Delsarte–Yudin bounds for 119 particles on the sphere S³ with the Yukawa repulsion exp(−4r)/r

N = 119 classical particles lie on the unit sphere in ℝ⁴, and r is the chord between two. The energy E sums exp(−4r)/r over all 7021 pairs, and E₀ is its minimum.

Bounds are rounded outwards (lower ones down, upper ones up). Gaps come from the printed bounds, and shares of the gap are rounded so that they add up.

Write exp(−4r)/r as f(t), with t = x·y = 1 − r²/2. The zonal polynomials of S³ are P₁ = t, P₂ = (4t² − 1)/3, P₃ = 2t³ − t, P₄ = (16t⁴ − 12t² + 1)/5, P₅ = (16t⁵ − 16t³ + 3t)/3, P₆ = (64t⁶ − 80t⁴ + 24t² − 1)/7, P₇ = 16t⁷ − 24t⁵ + 10t³ − t, … By the addition theorem, each structure factor S_k = 1 + (2/119) Σ_pairs P_k(t) is a sum of squares. For h = Σ c_k P_k,
E = 7080.5 c₀ − 59.5 h(1) + Σ_pairs (f − h) + 59.5 Σ_(k≥1) c_k S_k,
so E₀ ≥ 7080.5 c₀ − 59.5 h(1) if h ≤ f and c₁, c₂, … ≥ 0.

Where should h touch f? The uniform moments are ⟨t^j⟩ = 0, 1/4, 0, 1/8, 0, 5/64, 0, 7/128, 0, … If S₁ to S_m vanished, a particle's 118 partners would have Σ t^j = 119⟨t^j⟩ − 1 = −1, 115/4, −1, 111/8, −1, 531/64, −1, 705/128, −1, … up to j = m. Rule m, the Gauss or Radau quadrature for these sums, puts w partners at each root t of a polynomial. As f's derivatives are nonnegative, its Hermite interpolant there is an h ≤ f. Each has c_k ≥ 0, and proves E₀ ≥ 59.5 Σ w f. The last column is the rule's own 1 + Σ w P_(m+1)(t), which no real configuration can make negative. The table skips some m, and its entries are calculated from the unrounded t and w.
m | polynomial | t (w) | f(t) | lower bound | S_(m+1)
1 | 118t + 1 | −0.008 (118) | 0.002402 | 16 | −38
2 | (t + 1)(156t − 37) | −1 (23.43), 0.237 (94.57) | 0.0001677, 0.005789 | 32.8 | −42
3 | 152t² + 4t − 37 | −0.507 (58.44), 0.480 (59.56) | 0.0005557, 0.01662 | 60.8 | −22
4 | (t + 1)(222t² − 66t − 37) | −1 (8.3), −0.286 (65.22), 0.583 (44.48) | 0.0001677, 0.001021, 0.02840 | 79.1 | −24
7 | 1424t⁴ + 160t³ − 1008t² − 60t + 79 | −0.815 (15.71), −0.330 (41.44), 0.270 (42.48), 0.763 (18.38) | 0.0002572, 0.0008992, 0.006590, 0.09244 | 120.18 | −9.5
9 | 1024t⁵ + 240t⁴ − 928t³ − 144t² + 156t + 9 | −0.874 (9.06), −0.529 (27.5), −0.056 (37.69), 0.425 (30.46), 0.800 (13.29) | 0.0002238, 0.0005237, 0.002057, 0.01281, 0.1254 | 127.98 | −4.7
10 | (t + 1)(1344t⁵ − 80t⁴ − 1120t³ + 48t² + 168t − 3) | −1 (1.11), −0.792 (13.57), −0.429 (28.71), 0.018 (34.76), 0.458 (27.39), 0.805 (12.45) | 0.0001677, 0.0002716, 0.0006838, 0.002622, 0.01491, 0.1320 | 128.932 | −1.7
11 | 256t⁶ + 192t⁵ − 240t⁴ − 160t³ + 48t² + 24t − 1 | −0.939 (3.35), −0.733 (14.53), −0.388 (27.84), 0.039 (33.37), 0.465 (26.61), 0.806 (12.31) | 0.0001926, 0.0003131, 0.0007660, 0.002817, 0.01542, 0.1331 | 129.068 | 6.9
At m = 12, the rule has a root outside (−1, 1). Rule 11 has S₁₃ = 7.4, S₁₄ = −6.0, S₁₅ = −1.6, S₁₆ = 2.3, S₁₇ = 0.

For an explicit h of degree 7, round the nodes to −0.8, −0.8, −0.35, −0.35, 0.25, 0.25, 0.75, 0.75 (doubled where h is tangent). Calculated unrounded and shown to 6 decimals, f's divided differences are
order 0: 0.000267, 0.000267, 0.000851, 0.000851, 0.006086, 0.006086, 0.083588, 0.083588
order 1: 0.000636, 0.001298, 0.002386, 0.008726, 0.023935, 0.155004, 0.640022
order 2: 0.001472, 0.002418, 0.010566, 0.025349, 0.262137, 0.970037
order 3: 0.002101, 0.00776, 0.024639, 0.215261, 1.415801
order 4: 0.005389, 0.016075, 0.173293, 1.0914
order 5: 0.010177, 0.101431, 0.834643
order 6: 0.058873, 0.47304
order 7: 0.267204
h = 0.000267 + 0.000636(t + 0.8) + 0.001472(t + 0.8)² + 0.002101(t + 0.8)²(t + 0.35) + 0.005389(t + 0.8)²(t + 0.35)² + 0.010177(t + 0.8)²(t + 0.35)²(t − 0.25) + 0.058873(t + 0.8)²(t + 0.35)²(t − 0.25)² + 0.267204(t + 0.8)²(t + 0.35)²(t − 0.25)²(t − 0.75)
= 0.001718 + 0.009304t + 0.035585t² + 0.015875t³ − 0.12728t⁴ − 0.032149t⁵ + 0.339438t⁶ + 0.267204t⁷
= 0.021223 + 0.065646 P₁ + 0.098294 P₂ + 0.108765 P₃ + 0.092818 P₄ + 0.069123 P₅ + 0.037126 P₆ + 0.0167 P₇.
Here f − h = (t + 0.8)²(t + 0.35)²(t − 0.25)²(t − 0.75)² f⁽⁸⁾(ξ)/40320 ≥ 0, h(1) = 0.509695 and E₀ ≥ 119.9.

Rule 11 violates S₁₄ ≥ 0. Linear programs go further, with h ≤ f proved in interval arithmetic.
degree | k > 11 held at S_k ≈ 0 | nearest shells t (w) with w ≥ 0.01, uncertified | lower bound | next S_k ≤ −0.002 (k ≤ 32) | seconds
14 | 14 | 0.05 (32.13), 0.467 (26.31), 0.806 (12.27) | 129.095 | S₁₅ = −6.0 | 0.06
15 | 14, 15 | 0.099 (24.39), 0.473 (25.38), 0.807 (12.19) | 129.146 | S₁₆ = −3.9 | 0.06
16 | 14, 15, 16 | 0.213 (13.25), 0.484 (23.19), 0.808 (12.07) | 129.220 | S₁₇ = −2.1 | 0.06
17 | 13, 14, 15, 16, 17 | 0.299 (11.97), 0.497 (20.21), 0.808 (11.98) | 129.267 | S₁₈ = −0.33 | 0.06
32 | 13, 14, 15, 16, 17, 18, 21, 22, 25, 26, 27, 28 | 0.308 (12.1), 0.499 (19.74), 0.808 (11.96) | 129.273 | – | 0.1

The best of 1000 numerical descents has, numerically, 8 kinds of site, with t from −1 to 0.830. Its verified energy gives 129.273 ≤ E₀ ≤ 129.483. Relative to the upper bound, the gap is 88% at degree 1, 75% at 2, 53% at 3, 39% at 4, 7.2% at 7, 1.2% at 9, 0.43% at 10, 0.32% at 11, 0.30% at 14, 0.26% at 15, 0.20% at 16, 0.17% at 17 and 0.16% at 32.

Of the remaining gap of 0.210, Σ (f − h) supplies 16.5% (all shares are uncertified, and from unrounded values). Here the trial's pairs are assigned to the relaxed optimum's nearest shell in t, for the first 7 of 12:
r | partners, relaxed | partners, trial | share of gap
0.619 | 12.0 | 11.9 | 15.0%
1.001 | 19.7 | 19.83 | 1.4%
1.176 | 12.1 | 11.9 | 0.1%
1.415 | 29.3 | 29.75 | under 0.1%
1.496 | 0.45 | 0 | 0%
1.618 | 11.9 | 11.9 | under 0.1%
1.732 | 19.5 | 19.83 | under 0.1%
The S_k supply 83.5%, with 18.6% from those that the next table leaves out. Forbidding P_k at degree 32 adds the last column to the relative gap. A 0 means zero within the solvers' tolerance.
k | c_k | relaxed S_k | trial S_k | share of gap | loss
1 | 0.0785 | 0 | 2.7×10⁻⁵ | 0.1% | 97%
2 | 0.124 | 0 | 0.00021 | 0.8% | 82%
6 | 0.0880 | 0 | 0.0053 | 13.3% | 20%
7 | 0.0576 | 0 | 0.010 | 16.5% | 12%
8 | 0.0321 | 0 | 0.019 | 17.3% | 6.5%
9 | 0.0141 | 0 | 0.029 | 11.7% | 2.7%
10 | 0.00385 | 0 | 0.034 | 3.8% | 0.42%
11 | 0 | 0.29 | 0.042 | 0% | 0
12 | 0 | 8.9 | 9.0 | 0% | 0
13 | 0.00140 | 0 | 0.016 | 0.6% | 0.0077%
14 | 0.00247 | 0 | 0.012 | 0.8% | 0.10%

No slack term can exceed the gap, so a ground state has every r ≥ 0.35 (by interval bounds on the last f − h; the trial's least is 0.583) and S₁ ≤ 0.210/(59.5c₁) ≤ 0.045, or |Σx| ≤ 2.4.